A moment hierarchy for Cu₂₀ as a tube of 5 stacked squares

All 20 sites are Cu²⁺ (s = 1/2). H = Σ J Sᵢ·Sⱼ over 36 bonds (model values, cm⁻¹):
J = 100 on 1–2, 1–4, 2–3, 3–4, 5–9, 6–10, 7–11, 8–12, 9–10, 9–12, 9–13, 10–11, 10–14, 11–12, 11–15, 12–16, 17–18, 17–20, 18–19, 19–20
J = 10 on 1–5, 2–6, 3–7, 4–8, 13–17, 14–18, 15–19, 16–20
J = −10 on 5–6, 5–8, 6–7, 7–8, 13–14, 13–16, 14–15, 15–16
It has 1,048,576 states and 16 site symmetries. Enclose its ground-state energy E₀.

Bounds are rounded outwards (lower ones down, upper ones up). Gaps and percentages come from the printed bounds.

Luttinger–Tisza. As a matrix, J + diag(μ) ⪰ 0 for μ = 210 on {1,2,3,4,17,18,19,20}, 90 on {5,6,7,8,13,14,15,16} and 400 on {9,10,11,12}. Then H + ½Σ μSᵢ² is a sum of squares, and E₀ ≥ −½Σ μ s(s+1) = −½(8×210×0.75 + 8×90×0.75 + 4×400×0.75) ≥ −1500.00. With s² instead, unentangled states have ⟨H⟩ ≥ −500.00.

Or split H into solvable pieces and their symmetry images, and add up the minima. S(A) sums the spins on the sites A:
  10 S₁·S(2,4,5) ≥ −10×(1/2)×(3/2 + 1) = −12.5 [8 images]
  80 S(1,3)·S(2,4) ≥ −80×1×(1 + 1) = −160; likewise S(17,19)·S(18,20)
  50 S₉·S(5,10,13) ≥ −50×(1/2)×(3/2 + 1) = −62.5 [8 images]
  −10 S₅·S₆ ≥ −10×(1/2)×(1/2) = −2.5; likewise S₅·S₈, S₆·S₇, S₇·S₈, S₁₃·S₁₄, S₁₃·S₁₆, S₁₄·S₁₅ and S₁₅·S₁₆
Pairs in several pieces get their full J: 80 + 2×10 = 100 on 1–2; 2×50 = 100 on 5–9, 9–10 (and pairs equivalent by symmetry). So E₀ ≥ −8×12.5 − 2×160 − 8×62.5 − 8×2.5 = −940. Luttinger–Tisza's optimum would make 80 S(1,3)·S(2,4) ≈ −240, below its minimum.

Matrix-product states of spin 0 keeping 10, 30 and 100 multiplets (0.7 s) certify E₀ ≤ −836.68, −837.88 and −837.88. From below, minimize ⟨H⟩ over moments that obey ⟨O†O⟩ ≥ 0 for O in a growing span of operators, and two commutator conditions that any ground state meets. Quadratics are Sᵢ·Sⱼ, Sᵢ×Sⱼ and the symmetric traceless tensors SᵢᵃSⱼᵇ. Gaps are relative to the best trial energy, −837.88:
  the identity and the 20 spins, which is Luttinger–Tisza with the best μ (24 moments, <0.1 s): E₀ ≥ −1500.00, gap 79%
  + quadratics on the 36 bonds (168 moments, 0.2 s): E₀ ≥ −851.26, gap 1.6%
  + quadratics on 90 pairs within distance 2 (639 moments, 0.8 s): E₀ ≥ −842.04, gap 0.50%
  + quadratics on all 190 pairs (1118 moments, 4 s): E₀ ≥ −840.59, gap 0.32%
  + ⟨[H, Sᵢ·Sⱼ×Sₖ]⟩ = 0 (1118 moments, 3 s): E₀ ≥ −840.22, gap 0.28%
  + ⟨[O†, [H, O]]⟩ ≥ 0 (1118 moments, 16 s): E₀ ≥ −839.42, gap 0.18%
  + Sᵢ(Sⱼ·Sₖ) and Sᵢ·Sⱼ×Sₖ on connected sites (3792 moments, 54 s): E₀ ≥ −838.08, gap 0.024%
So −41.904 ≤ E₀/20 ≤ −41.894. Entanglement gains at least −500 + 837.88 = 337.88 cm⁻¹, and the enclosure's width, 0.2, is 0.059% of that.

The quadratics gain 659.41 in reaching −840.59. That bound falls to −841.35 (under 1% of the gain lost) without Sᵢ·Sⱼ, falls to −841.13 (under 1% of the gain lost) without Sᵢ×Sⱼ and falls to −840.72 (under 1% of the gain lost) without the tensors.

Uncertified mean ⟨Sᵢ·Sⱼ⟩ in the last relaxation (trial state in brackets), for 80 of the 190 pairs:
  distance 1: −0.498 (−0.498) on 8 pairs like 1–2, −0.050 (−0.050) on 8 pairs like 1–5, −0.260 (−0.261) on 8 pairs like 5–6, −0.458 (−0.458) on 8 pairs like 5–9, −0.226 (−0.225) on 4 pairs like 9–10
  distance 2: 0.250 (0.250) on 4 pairs like 1–3, 0.043 (0.043) on 16 pairs like 1–6
  distance 3: −0.040 (−0.040) on 8 pairs like 1–7
  distance 4: 0.027 (0.027) on 8 pairs like 1–11
  distance 5: −0.035 (−0.035) on 8 pairs like 1–15
The pieces' gap of 12% arises as the trial state's unrounded correlations give 10 S₁·S(2,4,5) ≈ −10.5 against −12.5, 80 S(1,3)·S(2,4) ≈ −159.25 against −160, 50 S₉·S(5,10,13) ≈ −57.1 against −62.5 and −10 S₅·S₆ ≈ 2.6 against −2.5.

With ⟨H⟩ at most the trial energy, quadratics and commutators certify that in any ground state ⟨Sᵢ·Sⱼ⟩, averaged over the 8 pairs like 1–5, is in [−0.075, −0.028], out of [−0.75, 0.25]. Likewise S(S+1) ≤ 3.3, so the total spin is at most 1.